The order of the low levels of Li₂H⁵⁺ (line, R = 2 bohr)

Two electrons move in the continuum around fixed nuclei: Li(1), H and Li(2) lie on a line in that order, with spacing R, where R = 2. In atomic units Ĥ = h₁ + h₂ + 1/r₁₂, with h = −∇²/2 − 3/r_Li(1) − 1/r_H − 3/r_Li(2). Energies omit the nuclear repulsion, 2·3/2 + 9/4 = 5.25. The point group is D∞h, of whose rotations about the z axis only multiples of 45° are used to sort the states. Levels are numbered 1¹Σg⁺, 2¹Σg⁺, … in each sector. How much of their order can be proved?

Bounds are rounded outwards (lower ones down, upper ones up). Gaps come from the printed numbers.

The states of h below −1.11 are counted by the eigenvalues above 1 of its Birman–Schwinger kernel. Expanding that in 1950 Sturmians, with a bound on the rest, shows that eigenvalue number 30 is at most 0.983, so there are only 29: 6×σg + 5×σu + 3×πu + 3×πg + δg + δu + φu. Gaussian orbitals |i⟩ approximate those, and 2×σg + πu + πg + 2×σu more allow for correlation. Bounds on their residuals prove h ≥ Σ eᵢ|i⟩⟨i| − 1.11(1 − P), where P projects on all 37. These are the main ones used below, with their radius about the centre of charge, their mean inverse distance from each kind of centre (which shows where they sit) and their e:

orbital | √⟨r²⟩ | ⟨1/r_Li(1)⟩ | ⟨1/r_H⟩ | e
1σg | 2.06 | 1.62 | 0.51 | −5.759
1σu | 2.06 | 1.62 | 0.51 | −5.757
2σg | 1.22 | 0.55 | 1.30 | −3.297
1πu | 2.13 | 0.50 | 0.56 | −2.444
2σu | 1.8 | 0.65 | 0.70 | −2.383
1πg | 2.4 | 0.54 | 0.46 | −2.258
3σg | 3.0 | 0.49 | 0.41 | −2.108

Without repulsion a configuration has its bare energy, the sum of its e. A state with an electron outside P is only known to lie above −5.759 − 1.11 = −6.869, a ceiling on every bound from these orbitals. Bazley's projection restores part of the repulsion: by Cauchy–Schwarz, 1/r₁₂ is at least the operator that is (Q r₁₂ Q)⁻¹ on a set Q of configurations and 0 elsewhere, so that replacement lowers every level. Here Q holds all 1369 products, and the true Ĥ in the same space gives upper bounds (23 s). Each gap is relative to the level's distance below the one-electron ion at −5.757.

level | leading configuration (uncertified) | its bare energy | lower | upper | gap
1¹Σg⁺ | (1σg)² 50% | −5.759 − 5.759 = −11.518 | −11.263 | −11.258 | 0.091%
1³Σu⁺ | 1σg 1σu over 99% | −5.759 − 5.757 = −11.516 | −11.263 | −11.258 | 0.091%
2¹Σg⁺ | (1σu)² 48% | −5.757 − 5.757 = −11.514 | −9.962 | −9.790 | 4.3%
1¹Σu⁺ | 1σg 1σu 96% | −5.759 − 5.757 = −11.516 | −9.962 | −9.790 | 4.3%
1³Σg⁺ | 1σg 2σg 97% | −5.759 − 3.297 = −9.056 | −8.587 | −8.579 | 0.28%
2³Σu⁺ | 1σu 2σg 97% | −5.757 − 3.297 = −9.054 | −8.583 | −8.575 | 0.28%
2¹Σu⁺ | 1σu 2σg 94% | −5.757 − 3.297 = −9.054 | −8.561 | −8.543 | 0.65%
3¹Σg⁺ | 1σg 2σg 94% | −5.759 − 3.297 = −9.056 | −8.560 | −8.541 | 0.68%
1³Πu | 1σg 1πu 72% | −5.759 − 2.444 = −8.203 | −7.864 | −7.858 | 0.29%
1¹Πg | 1σu 1πu 70% | −5.757 − 2.444 = −8.201 | −7.861 | −7.856 | 0.24%
1³Πg | 1σu 1πu 72% | −5.757 − 2.444 = −8.201 | −7.860 | −7.855 | 0.24%
1¹Πu | 1σg 1πu 70% | −5.759 − 2.444 = −8.203 | −7.860 | −7.854 | 0.29%
2³Σg⁺ | 1σu 2σu 55% | −5.757 − 2.383 = −8.140 | −7.647 | −7.634 | 0.69%
3³Σu⁺ | 1σg 2σu 63% | −5.759 − 2.383 = −8.142 | −7.646 | −7.632 | 0.75%
3¹Σu⁺ | 1σu 3σg 52% | −5.757 − 2.108 = −7.865 | −7.630 | −7.625 | 0.27%
4¹Σg⁺ | 1σg 3σg 53% | −5.759 − 2.108 = −7.867 | −7.628 | −7.624 | 0.21%
3³Σg⁺ | 1σu 2σu 37% | −5.757 − 2.383 = −8.140 | −7.627 | −7.618 | 0.48%
4³Σu⁺ | 1σu 3σg 35% | −5.757 − 2.108 = −7.865 | −7.626 | −7.618 | 0.43%
4¹Σu⁺ | 1σg 2σu 83% | −5.759 − 2.383 = −8.142 | −7.594 | −7.552 | 2.3%
5¹Σg⁺ | 1σu 2σu 83% | −5.757 − 2.383 = −8.140 | −7.591 | −7.550 | 2.3%
2³Πg | 1σg 1πg 63% | −5.759 − 2.258 = −8.017 | −7.486 | −7.469 | 0.99%
2³Πu | 1σu 1πg 63% | −5.757 − 2.258 = −8.015 | −7.486 | −7.468 | 1.1%

The same calculation puts every other level at −7.457 or above, so exactly 9·1 + 2·2 + 7·3 + 4·6 = 58 states lie lower, counting each level's spin and spatial degeneracy. The proved order is {1¹Σg⁺, 1³Σu⁺} < {2¹Σg⁺, 1¹Σu⁺} < {1³Σg⁺, 2³Σu⁺} < {2¹Σu⁺, 3¹Σg⁺} < {1³Πu, 1¹Πg, 1³Πg, 1¹Πu} < {2³Σg⁺, 3³Σu⁺} < {3¹Σu⁺, 4¹Σg⁺, 3³Σg⁺, 4³Σu⁺} < {4¹Σu⁺, 5¹Σg⁺} < {2³Πg, 2³Πu}, with overlapping enclosures in braces. Repulsion puts 3¹Σu⁺ below 4¹Σu⁺, although 1σu 3σg starts 0.277 above 1σg 2σu.

Separate Temple–Lehmann bounds with correlated Gaussians narrow 1¹Σg⁺ to [−11.25904210, −11.25903611], 1³Σu⁺ to [−11.25903342, −11.25903067], 2¹Σg⁺ to [−9.804786, −9.804745], 1¹Σu⁺ to [−9.8048209, −9.8047702] and 3¹Σg⁺ to [−8.54426, −8.54411]. That sharpens the order to 1¹Σg⁺ < 1³Σu⁺ < {1¹Σu⁺, 2¹Σg⁺} < {1³Σg⁺, 2³Σu⁺} < {2¹Σu⁺, 3¹Σg⁺} < {1³Πu, 1¹Πg, 1³Πg, 1¹Πu} < {2³Σg⁺, 3³Σu⁺} < {3¹Σu⁺, 4¹Σg⁺, 3³Σg⁺, 4³Σu⁺} < {4¹Σu⁺, 5¹Σg⁺} < {2³Πg, 2³Πu}.

Where one configuration makes up at least half of both a triplet and a singlet of the same symmetry, the best of these enclosures test Hund's rule. The means are those of the pure configuration in each spin:

configuration | levels | ⟨r₁₂⟩ | ⟨1/r₁₂⟩ | singlet − triplet | lower level
1σg 1σu | 1³Σu⁺, 1¹Σu⁺ | 4.00, 0.733 | 0.254, 1.87 | [1.45420977, 1.45426322] | triplet
1σg 2σg | 1³Σg⁺, 3¹Σg⁺ | 2.27, 2.24 | 0.502, 0.554 | [0.03474, 0.04289] | triplet
1σu 2σg | 2³Σu⁺, 2¹Σu⁺ | 2.28, 2.24 | 0.504, 0.550 | [0.014, 0.040] | triplet
1σg 1πu | 1³Πu, 1¹Πu | 2.74, 2.68 | 0.469, 0.511 | [−0.002, 0.010] | undecided
1σu 1πu | 1³Πg, 1¹Πg | 2.72, 2.70 | 0.470, 0.509 | [−0.006, 0.004] | undecided
1σu 2σu | 2³Σg⁺, 5¹Σg⁺ | 2.48, 2.43 | 0.540, 0.646 | [0.043, 0.097] | triplet
1σg 2σu | 3³Σu⁺, 4¹Σu⁺ | 2.48, 2.42 | 0.543, 0.644 | [0.038, 0.094] | triplet